Barta's bound for the XY model on an 11-site fragment of the body-centred cubic lattice

For 11 spins 1/2, H = Σ (SᵢˣSⱼˣ + SᵢʸSⱼʸ) over 15 bonds: 1–2, 1–3, 2–4, 3–4, 3–5, 4–6, 4–7, 5–7, 6–8, 7–8, 7–9, 7–10, 8–11, 9–11, 10–11. Bound the lowest energy E with total Sᶻ = 1/2, and the step from E to the lowest energy with Sᶻ = 3/2.

Bounds are rounded outwards (lower ones down, upper ones up) unless marked “about”, and the stars' minima are rounded down. Errors and the step's range come from the printed bounds.

Rotating the sublattice {2,3,6,7,11} by π about z (Marshall) makes every exchange element −1/2, so E ≥ min Hψ/ψ for any ψ > 0 on the 462 configurations with 5 spins down. If a counts antiparallel bonds, ψ = 1 has Hψ/ψ = −0.5a. As a is at most 15 and averages 15×2×5×6/(11×10) = 90/11, −7.5 ≤ E ≤ −4.090.

Take ψ = tᵃ with t = 1.12. Exchanging an antiparallel bond's spins adds −½t^(the change in a) to the diagonal energy. The worst configuration at each a:
a | configurations | down spins of the worst | Hψ/ψ
15 | 1 | {2,3,6,7,11} | −½(t⁻² + 5t⁻³ + 3t⁻⁴ + 4t⁻⁵ + t⁻⁶ + t⁻⁷) ≥ −4.746
13 | 5 | {1,3,6,7,11} | −½(t² + 2t⁻¹ + t⁻² + 3t⁻³ + t⁻⁴ + 4t⁻⁵ + t⁻⁶) ≥ −4.693
12 | 12 | {1,4,5,7,11} | −½(2 + 3t⁻¹ + 3t⁻² + 4t⁻³) ≥ −4.959
11 | 23 | {1,4,7,8,11} | −½(2t + 6t⁻¹ + 3t⁻²) ≥ −4.995
10 | 51 | {1,4,7,8,9} | −½(2t³ + t + 1 + 3t⁻¹ + 3t⁻²) ≥ −5.001
9 | 92 | {2,3,5,8,11} | −½(t³ + t² + 4t + 1 + t⁻¹ + t⁻²) ≥ −4.915
8 | 118 | {3,4,6,9,11} | −½(2t³ + t² + 4t + 1) ≥ −4.773
7 | 87 | {2,4,5,7,9} | −½(t⁴ + 2t³ + 2t² + 2t) ≥ −4.567
6 | 55 | {3,4,5,7,9} | −½(t⁴ + 3t³ + 2t²) ≥ −4.149
5 | 13 | {1,2,9,10,11} | −½(2t⁴ + 3t³) ≥ −3.681
4 | 2 | {5,7,9,10,11} | −½(t⁵ + t³ + 2t²) ≥ −2.839
3 | 3 | {1,2,3,4,6} | −½(t⁷ + 2t³) ≥ −2.511
So E ≥ −5.001. Raising t worsens the row a = 10, and lowering it a = 11. Numerically, those values of a hold 18% and 11% of the true state's weight.

For comparison, a star of d bonds with Sᶻ = m has its lowest level at −Δ/4 − ½√((d+1)²/4 + (Δ² − 1)m²) if |m| ≤ (d − 1)/2, where Δ = 0 is the zz coupling. Its polarized states, at Δd/4, lie higher. H is the sum of the stars of 2, 3 and 5 bonds around {2,3,6,7,11}, with the minima −½√(1.5² − 1×0.5²), −4/4 and −6/4, so E ≥ −2×0.708 − 2×1 − 1.5 = −4.916.

The eigenvector certifies −4.43814 ≤ E ≤ −4.43813. Barta's and Rayleigh's bounds, each optimized, with parameters counted after symmetry and errors relative to that upper end:
  tᵃ (1 parameter): −4.999 (13%) and −4.344 (2.1%)
  a factor per bond and site (22 parameters): −4.747 (7.0%) and −4.386 (1.2%)
  + pairs at distance 2 (39 parameters, 0.1 s): −4.556 (2.7%) and −4.4332 (0.11%)
  + all pairs (45 parameters, 0.2 s): −4.511 (1.6%) and −4.4364 (0.039%)
Rayleigh's best t is about 1.168, and at its unrounded value Barta's bound is about −5.1.

With 4 spins down, such functions give [−4.223, −4.1363]. So by them alone the step lies between −4.223 + 4.4364 = 0.2134 and −4.1363 + 4.511 = 0.3747. That sector's eigenvector certifies [−4.13906, −4.13905], and the two eigenvectors narrow the difference to [0.29907, 0.29909].